Density-matrix bounds for the nitrosomethyl anion (H₂CNO⁻) as the C–N bond stretches, (8e, 7o)

The model geometry is planar Cs, with these bond lengths in Å: C–N 1.31; N–O 1.28; C–H1 1.09; C–H2 1.10. Angles: O–N–C 119°, H1–C–N 119°, H2–C–N 122°. Dihedral: H1–C–N–O 180°. From there C–N is set to r = 1.1, 1.31, 1.6, 1.9, 2.2, 2.6 and 3.3 Å, the pieces moving rigidly. At each point H is the Coulomb Hamiltonian of 8 electrons in the 7 natural orbitals of a ¹A′ CASSCF/cc-pVDZ solution, with 8 inner orbitals (8 a′) kept full. This finite model is defined by its integrals in double precision, and its lower bounds say nothing about the continuum.

Orbitals at 1.31 Å (Cs labels; main atomic weights):
1 (a″): π(N–O); O 2p 79%, N 2p 20%
2 (a′): σ(C–N, C–H2); C 2s 29%, H2 1s 26%, N 2p 21%
3 (a′): σ(C–N, C–H2); C 2p 42%, N 2p 32%
4 (a″): π(C–N); C 2p 64%, N 2p 29%
5 (a″): π*(C–N, N–O); N 2p 50%, C 2p 36%
6 (a′): σ*(C–N, C–H2); C 2s 36%, H2 1s 20%, N 2p 20%
7 (a′): σ*(C–N, C–H2); C 2p 44%, H2 1s 30%

E(r) is H's lowest singlet eigenvalue, in millihartree (mEh) from −168.233 hartree. The correlation energy will mean its depth below the restricted Hartree–Fock solution of H that is reached from Φ, the closed-shell determinant of these orbitals with most weight in that state. How do the lower bounds hold up along this path, and do MP2 or coupled cluster fall below them?

Energy bounds are rounded outwards (lower ones down, upper ones up), and MP2, CCSD and CCSD(T) energies towards E. The bounds' gaps, and the percentages that follow, come from the printed numbers.

⟨H⟩ is linear in the one- and two-electron density matrices (the moments), so its minimum under conditions that every state obeys is a lower bound, here certified in interval arithmetic. The minimizing moments are called the optimum. With annihilators a, occupations n = a†a and their total N, ⟨B†B⟩ ≥ 0 for any linear combination B of monomials aa (D), a†a† (Q) or a†a (G). For aaa (T1) or a†aa (T2), the three-electron terms cancel in ⟨B†B + BB†⟩ ≥ 0. The moments are spin-invariant, and obey the sum rules ⟨X(N − 8)⟩ = ⟨XS_z⟩ = 0 for X = 1 or a†a.

Full CI gives the trial state Ψ (¹A′), which is numerically exact, so the gaps below are the lower bounds' own slack.
r | natural occupations | weight of Φ | correlation energy | E ≤
1.1 Å | 2.00 1.99 1.98 1.96 0.04 0.02 0.01 | 0.96 | 66.4 | −6.482
1.31 Å | 1.99 1.98 1.98 1.94 0.07 0.02 0.02 | 0.94 | 83.6 | −84.516
1.6 Å | 1.98 1.98 1.95 1.90 0.13 0.05 0.02 | 0.90 | 110 | −44.942
1.9 Å | 1.98 1.98 1.89 1.78 0.24 0.12 0.02 | 0.82 | 142 | 13.47
2.2 Å | 1.99 1.98 1.80 1.52 0.48 0.20 0.02 | 0.67 | 175 | 49.33
2.6 Å | 2.00 1.98 1.63 1.25 0.76 0.37 0.02 | 0.49 | 187 | 71.98
3.3 Å | 2.00 1.98 1.29 1.06 0.94 0.71 0.02 | 0.29 | 167 | 86.65

Lower bounds, with each gap as a share of the correlation energy:
r | DQ | DQG | DQG+T1 | DQG+T1+T2
1.1 Å | −178.1 (258%) | −10.97 (6.8%) | −7.525 (1.6%) | −6.574 (0.14%)
1.31 Å | −319 (280%) | −90.36 (7.0%) | −86.233 (2.1%) | −84.739 (0.27%)
1.6 Å | −407 (329%) | −53.49 (7.8%) | −48.34 (3.1%) | −45.694 (0.68%)
1.9 Å | −565 (407%) | 0.38 (9.2%) | 6.76 (4.7%) | 11.20 (1.6%)
2.2 Å | −678 (416%) | 33.59 (9.0%) | 40.10 (5.3%) | 45.80 (2.0%)
2.6 Å | −782 (457%) | 54.66 (9.3%) | 61.53 (5.6%) | 66.44 (3.0%)
3.3 Å | −932 (610%) | 68.06 (11%) | 73.19 (8.1%) | 76.25 (6.2%)
mean seconds | 0.06 | 0.1 | 0.2 | 1.5

Next is the DQG optimum, uncertified. An eigenvalue is the least value of a condition's mean square over B with coefficients of norm 1 (– if above −10⁻⁵).
r | DQG gap | largest difference from Ψ's occupations | T1 eigenvalue | T2 eigenvalue | gap closed by T1
1.1 Å | 4.488 | 0.0039 | −0.0028 | −0.0047 | 77%
1.31 Å | 5.844 | 0.0071 | −0.0043 | −0.0066 | 71%
1.6 Å | 8.548 | 0.014 | −0.0076 | −0.011 | 60%
1.9 Å | 13.09 | 0.025 | −0.013 | −0.023 | 49%
2.2 Å | 15.74 | 0.040 | −0.021 | −0.037 | 41%
2.6 Å | 17.32 | 0.068 | −0.039 | −0.064 | 40%
3.3 Å | 18.59 | 0.075 | −0.057 | −0.10 | 28%

At 1.31 Å, Ψ has the leading weights |2222000⟩ 0.945, |2220200⟩ 0.024, |2121110⟩ 0.0049 (digits are occupations of that point's natural orbitals, in order). The DQG optimum violates T2, for example on orbitals 2 [σ(C–N, C–H2)], 4 [π(C–N)], 5 [π*(C–N, N–O)] and 6 [σ*(C–N, C–H2)]. Take B₁ = a†₂↓a₆↑a₄↑ and B₂ = a†₄↓a₅↑a₄↑ (braces are anticommutators).
rounded mean of | Ψ | DQG
{B₁†, B₁} = (1−n₂↓)n₄↑n₆↑ + n₂↓(1−n₄↑)(1−n₆↑) = n₂↓ − n₂↓n₄↑ − n₂↓n₆↑ + n₄↑n₆↑ | 0.0307 | 0.0314
{B₂†, B₂} = n₄↑(1−n₄↓)n₅↑ + (1−n₄↑)n₄↓(1−n₅↑) | 0.0017 | 0.0011
{B₁†, B₂} = −[n₄↑ + (1−n₄↑)]a†₄↓a†₆↑a₅↑a₂↓ = −a†₄↓a†₆↑a₅↑a₂↓ | 0.0055 | 0.0088
In the last column the cross term's size exceeds the Cauchy–Schwarz limit √(0.0314×0.0011) = 0.0059. For B = B₁ − 3B₂, ⟨B†B + BB†⟩ = 0.0314 + 9×0.0011 − 6×0.0088 = −0.0115, against 0.0130 in Ψ. Alone, this 2×2 block gives E ≥ −90.31, closing 0.9% of the gap.

That optimum also violates T1, for example on orbitals 3 [σ(C–N, C–H2)] and 6, 7 [σ*(C–N, C–H2)]. For B = a₇↑a₆↑a₃↑, {B†, B} = n₃↑n₆↑n₇↑ + (1−n₃↑)(1−n₆↑)(1−n₇↑) = 1 − n₃↑ − n₆↑ − n₇↑ + n₃↑n₆↑ + n₃↑n₇↑ + n₆↑n₇↑ has the mean 0.0003 in Ψ, but −0.0007 in that optimum. Alone, this inequality gives E ≥ −90.32, closing 0.7% of the gap.

At 3.3 Å, where the DQG gap is largest in mEh, Ψ has the leading weights |2222000⟩ 0.288, |2220200⟩ 0.243, |2211110⟩ 0.213. The DQG optimum violates T2, for example on orbitals 3 [σ(C–N)], 4 [π(C–N)], 5 [π*(C–N, N–O)] and 6 [σ*(C–N)]. Take B₁ = a†₅↓a₆↑a₄↑ and B₂ = a†₆↓a₆↑a₃↑.
rounded mean of | Ψ | DQG
{B₁†, B₁} = n₄↑(1−n₅↓)n₆↑ + (1−n₄↑)n₅↓(1−n₆↑) = n₅↓ − n₄↑n₅↓ + n₄↑n₆↑ − n₅↓n₆↑ | 0.376 | 0.425
{B₂†, B₂} = n₃↑n₆↑(1−n₆↓) + (1−n₃↑)(1−n₆↑)n₆↓ | 0.144 | 0.026
{B₁†, B₂} = −[n₆↑ + (1−n₆↑)]a†₄↑a†₆↓a₅↓a₃↑ = −a†₄↑a†₆↓a₅↓a₃↑ | 0.229 | 0.151
In the last column the cross term's size exceeds the Cauchy–Schwarz limit √(0.425×0.026) = 0.105. For B = B₁ − 2B₂, ⟨B†B + BB†⟩ = 0.425 + 4×0.026 − 4×0.151 = −0.075, against 0.036 in Ψ. Alone, this 2×2 block gives E ≥ 68.23, closing 0.9% of the gap.

That optimum also violates T1, for example on orbitals 3 [σ(C–N)], 4 [π(C–N)], 5 [π*(C–N, N–O)] and 6 [σ*(C–N)]. Take B₁ = a₅↓a₅↑a₃↑ and B₂ = a₆↓a₅↑a₄↑.
rounded mean of | Ψ | DQG
{B₁†, B₁} = n₃↑n₅↑n₅↓ + (1−n₃↑)(1−n₅↑)(1−n₅↓) = 1 − n₃↑ − n₅↑ − n₅↓ + n₃↑n₅↑ + n₃↑n₅↓ + n₅↑n₅↓ | 0.375 | 0.429
{B₂†, B₂} = n₄↑n₅↑n₆↓ + (1−n₄↑)(1−n₅↑)(1−n₆↓) | 0.144 | 0.029
{B₁†, B₂} = [n₅↑ + (1−n₅↑)]a†₃↑a†₅↓a₆↓a₄↑ = a†₃↑a†₅↓a₆↓a₄↑ | −0.229 | −0.151
In the last column the cross term's size exceeds the Cauchy–Schwarz limit √(0.429×0.029) = 0.112. For B = B₁ + 3B₂, ⟨B†B + BB†⟩ = 0.429 + 9×0.029 − 6×0.151 = −0.216, against 0.297 in Ψ. Alone, this 2×2 block gives E ≥ 68.18, closing 0.6% of the gap.

MP2, CCSD (iterated from the CISD amplitudes) and CCSD(T) are floating-point values for the same H, on the restricted Hartree–Fock solution that Φ relaxes to. A value below a lower bound is marked with the first rung that shows it. A – means that the method was not run, the reference being too poor, or did not converge. A ? means that the printed bounds do not decide. Unmarked values lie above E.
r | HOMO–LUMO gap (hartree) | MP2 | CCSD | CCSD(T)
1.1 Å | 0.74 | 7.8 | −6.20 | −6.359
1.31 Å | 0.59 | −67.2 | −83.60 | −84.16
1.6 Å | 0.46 | −20.3 | −41.5 | −43.90
1.9 Å | 0.38 | 64.0 | 22.4 | 13.45 ?
2.2 Å | 0.36 | 163.0 | 63.4 | 4.7 < DQG
2.6 Å | 0.24 | 229.6 | 87.8 | 5.5 < DQG
3.3 Å | 0.19 | 237.5 | – | –
CCSD(T) is below this H's exact energy at 2.2 Å and 2.6 Å, at 2.6 Å by at least 66.44 − 5.5 = 60.94 mEh (33% of the correlation energy).

One point's lower bound and another's upper bound enclose E(3.3 Å) − E(1.31 Å), which the trial energies put at 171.166.
conditions | at least | at most | width over that
DQG | 68.06 − (−84.516) = 152.576 | 86.65 − (−90.36) = 177.01 | 14%
DQG+T1 | 73.19 − (−84.516) = 157.706 | 86.65 − (−86.233) = 172.883 | 8.9%
DQG+T1+T2 | 76.25 − (−84.516) = 160.766 | 86.65 − (−84.739) = 171.389 | 6.2%
DQG proves that 1.31 Å is the lowest of these points in this orbital space, whereas DQ cannot rule out 1.1 Å, 1.6 Å, 1.9 Å, 2.2 Å, 2.6 Å or 3.3 Å.